A donor off centre in a square quantum well in a magnetic field

An electron between hard walls at z = 0 and 0.5 has H = ½(p + A)² − 1/r, with r measured from z = 0.0625 on the axis, and A = 0.25(−y, x), in effective atomic units. In the continuum, enclose E, the lowest level with L_z = 0, measured from 2π² + 0.25.

Bounds are rounded outwards (lower ones down, upper ones up), with the costs Δ rounded down, and θ and the lowest K up. Percentages come from the printed bounds, and the one after “at most” is rounded up.

With ρ the distance in the plane, 1/r ≤ 1/ρ, and dropping the diamagnetic term gives the two-dimensional level n = 1/2, E ≥ −2 − 0.25, the last term being B(L_z − 1)/2.

Subband n is sin(nπz/0.5). The next six subbands, 2, 3, 4, 5, 6 and 7, cost 3, 8, 15, 24, 35 and 48 times 2π² more than the lowest, or at least Δ = 59.2, 157, 296, 473, 690 and 947. Hydrogen's ground state and the diamagnetic inequality give ⟨1/r⟩ ≤ √(2⟨K⟩) for the whole kinetic energy K. The ratio of that bound to K's excess over the threshold falls as K grows. So in the higher subbands it is greatest at their lowest K, about 79.3, where it's √158.6/59.2 ≤ θ = 0.22. So 0.78Δ is left after the attraction. Let V(ρ) be the elements of 1/r from the lowest subband, with V₁ the diagonal one. Keeping that subband alone, the planar well of depth V₁ bounds E from above. Completing a square with each higher subband's remaining cost gives the deeper well W = V₁ + ΣV²/(0.78Δ), which bounds it from below. The table shows three of the V. Its W sums five, unrounded, and charges the rest of the variance to the sixth Δ.
ρ | 1/ρ | V₁ | V to 2 | V to 3 | V to 4 | variance of 1/r | W | 0.7/ρ + 0.5 + 0.03125ρ²
0.02 | 50.0 | 7.83 | 5.5 | 3.8 | 2.7 | 58 | 8.64 | 35.5
0.03 | 33.3 | 7.28 | 4.5 | 2.8 | 1.7 | 33 | 7.80 | 23.8
0.06 | 16.7 | 6.18 | 3.0 | 1.3 | 0.54 | 11 | 6.38 | 12.2
0.09 | 11.1 | 5.42 | 2.1 | 0.62 | 0.18 | 4.8 | 5.51 | 8.28
0.2 | 5.00 | 3.69 | 0.73 | 0.020 | −0.0050 | 0.53 | 3.70 | 4.00
0.3 | 3.33 | 2.80 | 0.34 | −0.030 | 5.3e-4 | 0.12 | 2.81 | 2.84
0.4 | 2.50 | 2.24 | 0.18 | −0.027 | 0.0033 | 0.032 | 2.24 | 2.26
0.7 | 1.43 | 1.37 | 0.042 | −0.0098 | 0.0022 | 0.0019 | 1.37 | 1.52
1 | 1.00 | 0.979 | 0.016 | −0.0040 | 0.0010 | 2.6e-4 | 0.979 | 1.23
2 | 0.500 | 0.497 | 0.0021 | −5.7e-4 | 1.6e-4 | 4.6e-6 | 0.497 | 0.975
The last column is proved to exceed W, so E ≥ −0.25 − 0.5 − 0.7²/(2·0.5²) ≥ −1.73. The mean squared separation along z is 0.25·(43/192 − 0.5/π²) ≈ 0.0433, so far out V₁ ≈ 1/ρ − 0.0217/ρ³.

Fine staircases put V₁'s level between −1.2863 and −1.2834, so E ≤ −1.2834. All the V² add up to the variance of 1/r in the lowest subband, so W's sum can stop after a few terms, with the remainder charged to the next Δ:
terms | next Δ | lower | gap/binding | seconds
0 | 59.2 | −1.2963 | 1.0% | 0.4
1 | 157 | −1.2943 | 0.85% | 0.4
2 | 296 | −1.2940 | 0.83% | 0.4
3 | 473 | −1.2940 | 0.83% | 0.4
5 | 947 | −1.2939 | 0.82% | 0.4
So one subband misses at most 0.82% of the binding energy, which is taken at the upper bound. The staircases' own error is 28% of the last gap.

The one-subband state has ⟨ρ⟩ ≈ 0.775 and ⟨V₁⟩ ≈ 1.76, and ⟨V²⟩/Δ is 0.31/59.2 ≈ 0.0052 for 2, 0.065/157 ≈ 4.1e-4 for 3, 0.027/296 ≈ 9.1e-5 for 4, 0.0096/473 ≈ 2.0e-5 for 5 and 0.0026/690 ≈ 3.8e-6 for 6 (uncertified).

Scaling the whole geometry, with each E measured from its own subband:
width | θ | lower | upper | gap/binding
0.15 | 0.064 | −1.73915 | −1.73612 | 0.17%
0.3 | 0.13 | −1.49458 | −1.48874 | 0.39%
0.4 | 0.18 | −1.38254 | −1.37451 | 0.58%
0.5 | 0.22 | −1.2939 | −1.2834 | 0.82%
0.6 | 0.26 | −1.2214 | −1.2082 | 1.1%